Ising model on the stacked kagome lattice, with J₁, J₁′, J₂, J₃ and J₄′

The infinite stacked kagome lattice consists of the integer points (x, y, z) with x and y not both even, with metric R² = x² + xy + y² + z². Each site has a spin σ = ±1, and H = Σ J σᵢσⱼ, counting each pair once, with couplings labelled by symmetry class.

class | R² | example | pairs per site
1 | 1 | (1,0,0) to (0,1,0), Δz = 0 | 2
1′ | 1 | (1,0,0) to (1,0,1), Δz = ±1 | 1
2 | 2 | (0,1,0) to (1,0,1) | 4
3 | 3 | (−1,0,0) to (0,1,0) | 2
4′ | 4 | (0,1,0) to (2,1,0), ends share 1 class-1 neighbour | 2

Bound the ground-state energy per site, E₀, for (J₁, J₁′, J₂, J₃, J₄′) = (4, 3, 2, 2, 1), (3, 1, 1, −1, 1), (3, 3, 1, −1, 1) and (3, 1, 3, 1, 1).

With spatial averages C = ⟨σᵢσⱼ⟩, the energy per site is E = 2J₁C₁ + J₁′C₁′ + 4J₂C₂ + 2J₃C₃ + 2J₄′C₄′. An inequality that holds in every state of a small cluster can be averaged over all the cluster's symmetry images. That makes it a linear constraint on these moments in any configuration, periodic or not. Below, a, b, c, … are the values on a cluster's sites, in order, and brackets give the classes of their pairs. Each step adds a constraint that the last optimum violates, and minimizes E again. The steps were picked from a wider search, with the final certificate known.

For (4, 3, 2, 2, 1), E = 8C₁ + 3C₁′ + 8C₂ + 4C₃ + 2C₄′. Term by term, E ≥ −25 at the moments (C₁, C₁′, C₂, C₃, C₄′) = (−1, −1, −1, −1, −1).
On the triangle a (1,0,0), b (−1,1,0), c (0,1,1) [ac, bc in class 2; ab in 3], ⟨(a+b+c)²⟩ = 3 + 4C₂ + 2C₃ ≥ 1, as the sum is odd, so L₁ = 1 + 2C₂ + C₃ ≥ 0. It was −2 at the last optimum; now linear programming gives E ≥ −17 at (−1, −1, −1, 1, −1).
On the equilateral triangle a (1,0,0), b (0,1,0), c (1,1,0) [all pairs in class 1], (a+b+c)² ≥ 1 gives L₂ = 1 + 3C₁ ≥ 0. It was −2; now E ≥ −35/3 at (−1/3, −1, −1, 1, −1).
On (1,0,0), (0,1,0), (1,0,1) [ab in 1; ac in 1′; bc in 2], (a+b+c)² ≥ 1 gives L₃ = 1 + C₁ + C₁′ + C₂ ≥ 0. It was −4/3; now E ≥ −32/3 at (−1/3, −2/3, 0, −1, −1).
On (1,0,0), (0,1,0), (2,1,0) [ab in 1; ac in 3; bc in 4′], (a+b+c)² ≥ 1 gives L₄ = 1 + C₁ + C₃ + C₄′ ≥ 0. It was −4/3; now E ≥ −26/3 at (−1/3, 0, −2/3, 1/3, −1).
On (0,1,0), (2,1,0), (1,1,1) [ac, bc in 2; ab in 4′], (a+b+c)² ≥ 1 gives L₅ = 1 + 2C₂ + C₄′ ≥ 0. It was −4/3; now E ≥ −25/3 at (−1/3, −1/3, −1/3, −1/3, −1/3).
On a (1,0,0), b (0,1,0), c (1,1,0), d (1,0,1), e (0,1,1) [ab, ac, bc, de in 1; ad, be in 1′; ae, bd, cd, ce in 2], ⟨(a+b+c+d+e)²⟩ = 5 + 8C₁ + 4C₁′ + 8C₂ ≥ 1, so L₆ = 1 + 2C₁ + C₁′ + 2C₂ ≥ 0. It was −2/3; now E ≥ −7 at (−1/3, −1/3, 0, −1, 1/3).
On (1,−1,0), (−1,0,0), (0,1,0) [all pairs in class 3], (a+b+c)² ≥ 1 gives L₇ = 1 + 3C₃ ≥ 0. It was −2; now E ≥ −19/3 at (−1/3, 1/3, −1/3, −1/3, −1/3).
On a (1,0,0), b (0,1,0), c (2,1,0), d (1,2,0), e (1,1,1) [ab, cd in 1; ae, be, ce, de in 2; ac, bd in 3; ad, bc in 4′], ⟨(a+b+c+d+e)²⟩ = 5 + 4C₁ + 8C₂ + 4C₃ + 4C₄′ ≥ 1, so L₈ = 1 + C₁ + 2C₂ + C₃ + C₄′ ≥ 0. It was −2/3; now E ≥ −17/3 at (−1/3, −1/3, 0, −1/3, −1/3).
The certificate is E + 17/3 = L₄ + 3L₆ + (2/3)L₇ + L₈, in which no term is negative. From above, a search of periodic cells suggests σ = −1 only at (1,0,0), (3,0,0), (0,1,0), (1,1,0), (0,3,0), (1,5,0), (2,1,1), (3,1,1), (1,2,1), (1,3,1), (1,4,1), (0,5,1), with periods (0,0,2), (2,2,0), (4,−4,0) (24-site cell). Per cell 24 of 48, 24 of 24, 48 of 96, 32 of 48 and 40 of 48 pairs are antiparallel, and the moments are (0, −1, 0, −1/3, −2/3), so E₀ = −17/3.
Relative to the ordering energy (a uniformly random configuration’s energy minus this one’s), 17/3, the gap went 341%, 200%, 106%, 88%, 53%, 47%, 24%, 12%, 0, and dropping one constraint reopens it to 12% (L₄), 24% (L₆), 24% (L₇) or 12% (L₈). The simpler choice of σ = −1 only where y + 2z ≡ 0, 1 mod 4 (6-site cell) has moments (1/3, −1, −1/3, −1/3, −1/3), so the certificate's nonzero term is L₄ = 2/3, and it lies 2/3 above the lower bound.

For (3, 1, 1, −1, 1), E = 6C₁ + C₁′ + 4C₂ − 2C₃ + 2C₄′. With L₁ to L₈, E ≥ −19/3 at (−1/3, −1/3, 0, 1, −1).
On (0,1,0), (1,1,0), (2,1,0) [ab, bc in 1; ac in 4′], (a+b+c)² ≥ 1 gives L₉ = 1 + 2C₁ + C₄′ ≥ 0. It was −2/3; now E ≥ −17/3 at (−1/3, 1/3, −1/3, 1, −1/3).
The certificate is E + 17/3 = (2/3)L₂ + L₅ + L₆ + L₉ + 2(1 − C₃). Take σ = −1 only where 2x − 2y + 3z ≡ 0, 1, 4 mod 6 (18-site cell). Per cell 24 of 36, 6 of 18, 48 of 72, 0 of 36 and 24 of 36 pairs are antiparallel, which matches the optimum, so E₀ = −17/3.
Relative to the ordering energy, 17/3, the gap went 12%, 0, and dropping one constraint reopens it to 5.9% (L₂), 12% (L₅), 12% (L₆) or 12% (L₉). For general couplings the multipliers are (2J₁ − 4J₁′ + 4J₂ − 4J₄′)/3 on L₂, 2J₂ − J₁′ on L₅, J₁′ on L₆, J₁′ − 2J₂ + 2J₄′ on L₉ and −2J₃ on (1 − C₃). Varying J₁′ alone, the proof holds for 0 ≤ J₁′ ≤ 3/2. Below 0 the structure is beaten by σ = −1 only where x − y ≡ 0 mod 3 (9-site cell), with moments (−1/3, 1, −1/3, 1, −1/3).

For (3, 3, 1, −1, 1), E = 6C₁ + 3C₁′ + 4C₂ − 2C₃ + 2C₄′. With L₁ to L₉, E ≥ −7 at (0, −1, 0, 1, −1).
On the sites of L₄, (b+c−a)² ≥ 1 gives L₁₀ = 1 − C₁ − C₃ + C₄′ ≥ 0. It was −1; now E ≥ −19/3 at (−1/3, −1, 1/3, 1, −1/3).
The certificate is E + 19/3 = 2L₆ + (4/3)L₉ + (2/3)L₁₀ + (1 + C₁′) + (4/3)(1 − C₃). Take σ = −1 only where 2x − 2y + 3z ≡ 0, 1, 2 mod 6 (18-site cell). Per cell 24 of 36, 18 of 18, 24 of 72, 0 of 36 and 24 of 36 pairs are antiparallel, which matches the optimum, so E₀ = −19/3.
Relative to the ordering energy, 19/3, the gap went 11%, 0, and dropping one constraint reopens it to 11% (L₆) or 11% (L₁₀). Dropping just L₉ costs nothing. As C₂ = 1/3 + (1/2)L₆ − (1/3)L₉ + (1/3)L₁₀ − (1/2)(1 + C₁′) − (1/3)(1 − C₃), any configuration within ε of E₀ has 1/3 − (1/2)ε ≤ C₂ ≤ 1/3 + (1/2)ε.

For (3, 1, 3, 1, 1), E = 6C₁ + C₁′ + 12C₂ + 2C₃ + 2C₄′. With L₁ to L₁₀, E ≥ −23/3 at (−1/3, 1, −2/3, 1/3, 1/3).
On (1,0,0), (0,1,0), (1,1,1) [ab in 1; ac, bc in 2], (a+b+c)² ≥ 1 gives L₁₁ = 1 + C₁ + 2C₂ ≥ 0. It was −2/3; now E ≥ −6 at (0, 0, −1/2, 0, 0).
The certificate is E + 6 = (1/2)L₁ + (1/2)L₅ + L₆ + (3/2)L₈ + (5/2)L₁₁. Take σ = −1 only at (1,0,0), (0,1,0), (1,1,0), (2,1,0), (3,2,0), (1,3,0), (3,0,1), (2,1,1), (3,2,1), (0,3,1), (1,3,1), (3,3,1), with periods (0,0,2), (4,0,0), (0,4,0) (24-site cell). Per cell 24 of 48, 12 of 24, 72 of 96, 24 of 48 and 24 of 48 pairs are antiparallel, which matches the optimum, so E₀ = −6.
Relative to the ordering energy, 6, the gap went 28%, 0, and dropping one constraint reopens it to 5.6% (L₁), 5.6% (L₅), 8.3% (L₆), 17% (L₈) or 28% (L₁₁). For general couplings the multipliers are (J₁′ + 2J₂ + 2J₃ − 2J₁ − 2J₄′)/2 on L₁, (J₁′ + 2J₂ + 2J₄′ − 2J₁ − 2J₃)/2 on L₅, J₁′ on L₆, (2J₁ − J₁′ − 2J₂ + 2J₃ + 2J₄′)/2 on L₈ and (2J₁ − 3J₁′ + 2J₂ − 2J₃ − 2J₄′)/2 on L₁₁. Varying J₁′ alone, the proof holds for 0 ≤ J₁′ ≤ 8/3. Below 0 the structure is beaten by σ = −1 only where 2x + y ≡ 0, 1 mod 4 (6-site cell), with moments (−1/3, 1, −1/3, 1/3, −1/3). Above 8/3 it is beaten by σ = −1 only where y + 2z ≡ 0, 1 mod 4 (6-site cell), with moments (1/3, −1, −1/3, −1/3, −1/3).

The searches whose results were kept took 0.6 s.